The fourth light-hole miniband of a GaAs/AlGaAs superlattice with nine layers in 28 nm

At zero in-plane momentum, a light hole's envelope u(z) has H = −(d/dz) p (d/dz) + V, with p = (38.1/m) meV nm² for a relative mass m. These model layers repeat without end:

layer | material | d (nm) | V (meV) | m
1 | Al0.3Ga0.7As | 3 | 150 | 0.12
2 | GaAs | 4 | 0 | 0.09
3 | Al0.1Ga0.9As | 2.5 | 50 | 0.1
4 | Al0.3Ga0.7As | 2.5 | 150 | 0.12
5 | GaAs | 4 | 0 | 0.09
6 | Al0.1Ga0.9As | 2 | 50 | 0.1
7 | Al0.3Ga0.7As | 3 | 150 | 0.12
8 | GaAs | 5 | 0 | 0.09
9 | Al0.1Ga0.9As | 2 | 50 | 0.1

Enclose miniband 4 for all Bloch vectors, in meV.

All bounds are rounded outwards (lower ones down, upper ones up). Widths, gaps and percentages come from the printed bounds.

A free (Neumann) cut lets u jump, so it can only lower the levels. A hard (Dirichlet) one forces u = 0, and can only raise them. Neither leaves any dependence on the Bloch vector. Cutting all nine interfaces leaves boxes with levels V + p(jπ/d)², from j = 0 if free and j = 1 if hard. Here p ≈ 317.5, 423.3, 381.0, 317.5, 423.3, 381.0, 317.5, 423.3, 381.0 and pπ²/d² ≈ 348.2, 261.1, 601.7, 501.4, 261.1, 940.1, 348.2, 167.1, 940.1. Rounded outwards, the free levels start 0, 0, 0, 50, 50 and the hard ones 168, 262, 262, 499, 499.

Cutting through the middles of layers 1, 4 and 7 leaves three wells.

between layers | lowest free levels ≥ | lowest hard levels ≤
1 and 4 | 43.0, 135.6 | 60.3, 215.3
4 and 7 | 42.8, 144.7 | 64.6, 236.4
7 and 1 | 36.9, 126.2, 238.6 | 49.7, 187.2, 387.8

Sorted, these put miniband 4 in [126.2, 187.2] and miniband 5 above 135.6, which doesn't separate them.

Each level is certified by a count. A layer's solution with end values u and w gives ⟨H − E⟩ = a(u² + w²) − 2buw, where q = √(|E − V|/p), a = pq cot qd and b = pq/sin qd (hyperbolic if E < V). Adding these forms gives an exact Schur complement, a cyclic matrix in which neighbouring interfaces couple by −b (the last by +b if u is antiperiodic). So the levels below E number Σ ⌊qd/π⌋, over layers with E > V, plus that matrix's negative pivots (Wittrick–Williams).

By Floquet theory the bottom of miniband 4 is the fourth antiperiodic level. At E = 134.1, with p and q unrounded in the later columns:

layer | E − V | q | qd | a | b
1 | −15.9 | 0.2238 | 0.671 | 121.28 | 98.28
2 | 134.1 | 0.5628 | 2.251 | −192.87 | 306.54
3 | 84.1 | 0.4698 | 1.175 | 74.89 | 194.04
4 | −15.9 | 0.2238 | 0.559 | 139.98 | 120.61
5 | 134.1 | 0.5628 | 2.251 | −192.87 | 306.54
6 | 84.1 | 0.4698 | 0.940 | 130.83 | 221.72
7 | −15.9 | 0.2238 | 0.671 | 121.28 | 98.28
8 | 134.1 | 0.5628 | 2.814 | −701.39 | 740.76
9 | 84.1 | 0.4698 | 0.940 | 130.83 | 221.72

From the interface before layer 1, the diagonal is 252.11, −71.59, −117.98, 214.87, −52.89, −62.04, 252.11, −580.11, −570.56 and the corner entry 221.72. These rounded entries have pivots 252, −110, 737, 164, −142, 601, 170, −637, 1.5, of the same signs as the exact ones, so the count is 0 + 3 = 3 and the bottom is above 134.1.

The top of miniband 4 is the fourth periodic level. At E = 143.7:

layer | E − V | q | qd | a | b
1 | −6.3 | 0.1409 | 0.423 | 112.06 | 102.75
2 | 143.7 | 0.5826 | 2.330 | −234.28 | 340.18
3 | 93.7 | 0.4959 | 1.240 | 64.93 | 199.79
4 | −6.3 | 0.1409 | 0.352 | 132.21 | 124.41
5 | 143.7 | 0.5826 | 2.330 | −234.28 | 340.18
6 | 93.7 | 0.4959 | 0.992 | 123.51 | 225.73
7 | −6.3 | 0.1409 | 0.423 | 112.06 | 102.75
8 | 143.7 | 0.5826 | 2.913 | −1060.64 | 1088.94
9 | 93.7 | 0.4959 | 0.992 | 123.51 | 225.73

From the interface before layer 1, the diagonal is 235.57, −122.22, −169.35, 197.14, −102.07, −110.77, 235.57, −948.58, −937.13 and the corner entry −225.73. These rounded entries have pivots 236, −167, 523, 121, −230, 392, 106, −1049, −0.42, of the same signs as the exact ones, so the count is 0 + 4 = 4 and the top is below 143.7.

Bisecting on the same count gives the levels for each choice of cut:

cut at | bottom ≥ | top ≤ | excess over the last row's width | time
every interface | 50 | 499 | 4631% | –
every barrier | 126.2 | 187.2 | 543% | 0.7 s
middle of layer 1 only | 131.6 | 149.9 | 93% | 0.1 s on average
middle of layer 2 only | 66.1 | 143.9 | 720% | –
middle of layer 3 only | 124.5 | 145.7 | 123% | –
middle of layer 4 only | 133.29 | 143.68 | 9.5% | –
middle of layer 5 only | 68.4 | 151.6 | 777% | –
middle of layer 6 only | 123.9 | 144.1 | 113% | –
middle of layer 7 only | 133.0 | 148.8 | 66% | –
middle of layer 8 only | 60.1 | 150.8 | 856% | –
middle of layer 9 only | 129.1 | 152.9 | 151% | –
no cut | 134.18 | 143.67 | – | 0.1 s

The free cut in layer 1 loses about 2.6 at the bottom. Adding γu² just after it and subtracting γu² just before it changes nothing in the uncut crystal, but makes the bound 133.47 at γ = −21, 134.18 at γ = −42 and 130.16 at γ = −85 meV nm. These γ are chosen from the uncut crystal's edge state, as about half, once and twice its p(du/dz)/u ≈ −42.4 there.

With no cut, the bottom is also at most 134.19 and the top at least 143.66, so the width lies in [9.47, 9.49]. Miniband 3 ends in [58.63, 58.64], so the gap below lies in [75.54, 75.56]. Miniband 5 starts in [152.98, 152.99], so the gap above lies in [9.31, 9.33].